Weighted Anderson clusters for the spin-(3/2, 1) Heisenberg dimerized J₁–J₂ chain with biquadratic exchange

Each cell n ∈ ℤ has spins aₙ and bₙ of lengths 3/2 and 1 (ħ = 1), and

H = Σₙ [aₙ·bₙ + 0.5 bₙ·aₙ₊₁ − 0.5 (aₙ·aₙ₊₁ + bₙ·bₙ₊₁) − 0.1 (aₙ·bₙ)² − 0.05 (bₙ·aₙ₊₁)² + 0.05 [(aₙ·aₙ₊₁)² + (bₙ·bₙ₊₁)²]].

Bound the ground-state energy per cell, e, by sharing each coupling among its copies in a finite cluster, equally and then optimally.

Gaps come from the printed, rounded bounds.

If the translates of K add up to H, then e is at least K's lowest level. All bounds are verified and rounded outwards. On the consecutive sites a₁, b₁, a₂, b₂ (written a₁…b₂), equal shares give

K = (1/2) (a₁·b₁ + a₂·b₂ + b₁·a₂) − (1/2) (a₁·a₂ + b₁·b₂) − (1/20) [(a₁·b₁)² + (a₂·b₂)² + (b₁·a₂)²] + (1/20) [(a₁·a₂)² + (b₁·b₂)²].

The lowest sectors of K begin at −2.899 for total spin 0 (3 multiplets), −5.108 for 1 (7), −4.286 for 2 (8) and −3.074 for 3 (6). So e ≥ −5.108.

The lowest multiplet has ⟨a₁·b₁⟩ = −2.06 and ⟨a₂·b₂⟩ = −2.22; ⟨(a₁·b₁)²⟩ = 4.87 and ⟨(a₂·b₂)²⟩ = 5.31. To first order, moving part of a positive coupling to a copy with a higher mean, or of a negative coupling to a copy with a lower mean, raises the level, though the joint optimum need not follow this for every copy. Optimizing and rounding gives

K = a₁·b₁ + 0.5 b₁·a₂ − 0.5 a₁·a₂ − 0.5 b₁·b₂ − 0.1 (a₂·b₂)² − 0.05 (b₁·a₂)² + 0.05 (a₁·a₂)² + 0.05 (b₁·b₂)².

The lowest sectors of K begin at −2.899 for total spin 0, −5.078 for 1, −4.532 for 2 and −4.090 for 3. So e ≥ −5.078.

Matrix-product states of bond dimension χ give e ≤ −4.668 (χ = 2), −4.784 (χ = 4), −4.809 (χ = 8) and −4.810 (χ = 16 to 48). For 6 of the 10 clusters tried, picked by their results, the table has the lower bound with equal shares, that level's total spin, and the bound with optimized shares. A gap is the distance to −4.810 as a fraction of that bound's depth below the infinite-temperature energy of −71/960.

cluster | spins | states | equal shares | total spin | gap | optimized | gap | time
a₁…b₂ | 4 | 144 | −5.108 | 1 | 6.3% | −5.078 | 5.7% | 0.03 s
a₁…a₃ | 5 | 576 | −4.935 | 5/2 | 2.6% | −4.912 | 2.2% | 0.1 s
a₁…b₃ | 6 | 1728 | −4.974 | 3/2 | 3.5% | −4.912 | 2.2% | 0.3 s
b₁…b₄ | 7 | 5184 | −5.045 | ½ | 5.0% | −4.912 | 2.2% | 3 s
a₁…a₄ | 7 | 6912 | −4.894 | 3 | 1.8% | −4.870 | 1.3% | 3 s
a₁…b₄ | 8 | 20736 | −4.925 | 2 | 2.4% | −4.867 | 1.2% | 13 s

So −4.867 ≤ e ≤ −4.810. The lower bound comes from the row a₁…b₄, whose shares are listed below.

On a₁…b₄, the rounded shares below, listed from left to right, prove e ≥ −4.867. At the optimum, some state of the lowest level gives all copies of a term one mean. The means are uncertified.

term | copies' means at equal shares | new shares | common mean at the optimum | trial state
aₙ·bₙ | −2.14, −2.01, −2.02, −2.29 | 0.065, 0.567, 0.315, 0.053 | −2.090 | −2.093
bₙ·aₙ₊₁ | −1.74, −1.77, −1.79 | 0.034, 0.216, 0.25 | −1.721 | −1.676
aₙ·aₙ₊₁ | 2.15, 2.09, 2.06 | −0.36, −0.055, −0.085 | 2.110 | 2.063
bₙ·bₙ₊₁ | 0.89, 0.90, 0.93 | −0.026, −0.589, 0.115 | 0.901 | 0.878
(aₙ·bₙ)² | 5.11, 4.76, 4.78, 5.53 | −0.016, −0.042, −0.037, −0.005 | 4.968 | 4.975
(bₙ·aₙ₊₁)² | 4.19, 4.22, 4.26 | −0.012, −0.023, −0.015 | 4.137 | 4.052
(aₙ·aₙ₊₁)² | 4.93, 4.85, 4.80 | 0, 0.024, 0.026 | 4.874 | 4.818
(bₙ·bₙ₊₁)² | 1.01, 1.01, 1.00 | −0.036, 0.077, 0.009 | 1.007 | 1.010

Periodic rings have the uncertified energies per cell −4.9047 for 3 cells (below [−4.867, −4.810]) and −4.8513 for 4 (inside).

With coupling J on (aₙ·aₙ₊₁)² and (bₙ·bₙ₊₁)², the cluster a₁…b₂ has these rounded best shares. The upper bounds use χ ≤ 16.

J | equal-share bound | shares of aₙ·bₙ | (aₙ·bₙ)² | e ≥ | e ≤
0.025 | −5.257 | 1, 0 | 0, −0.1 | −5.229 | −4.956
0.075 | −4.959 | 1, 0 | 0, −0.1 | −4.928 | −4.665
0.1 | −4.811 | 1, 0 | 0, −0.1 | −4.777 | −4.519
0.15 | −4.514 | 1, 0 | 0, −0.1 | −4.477 | −4.229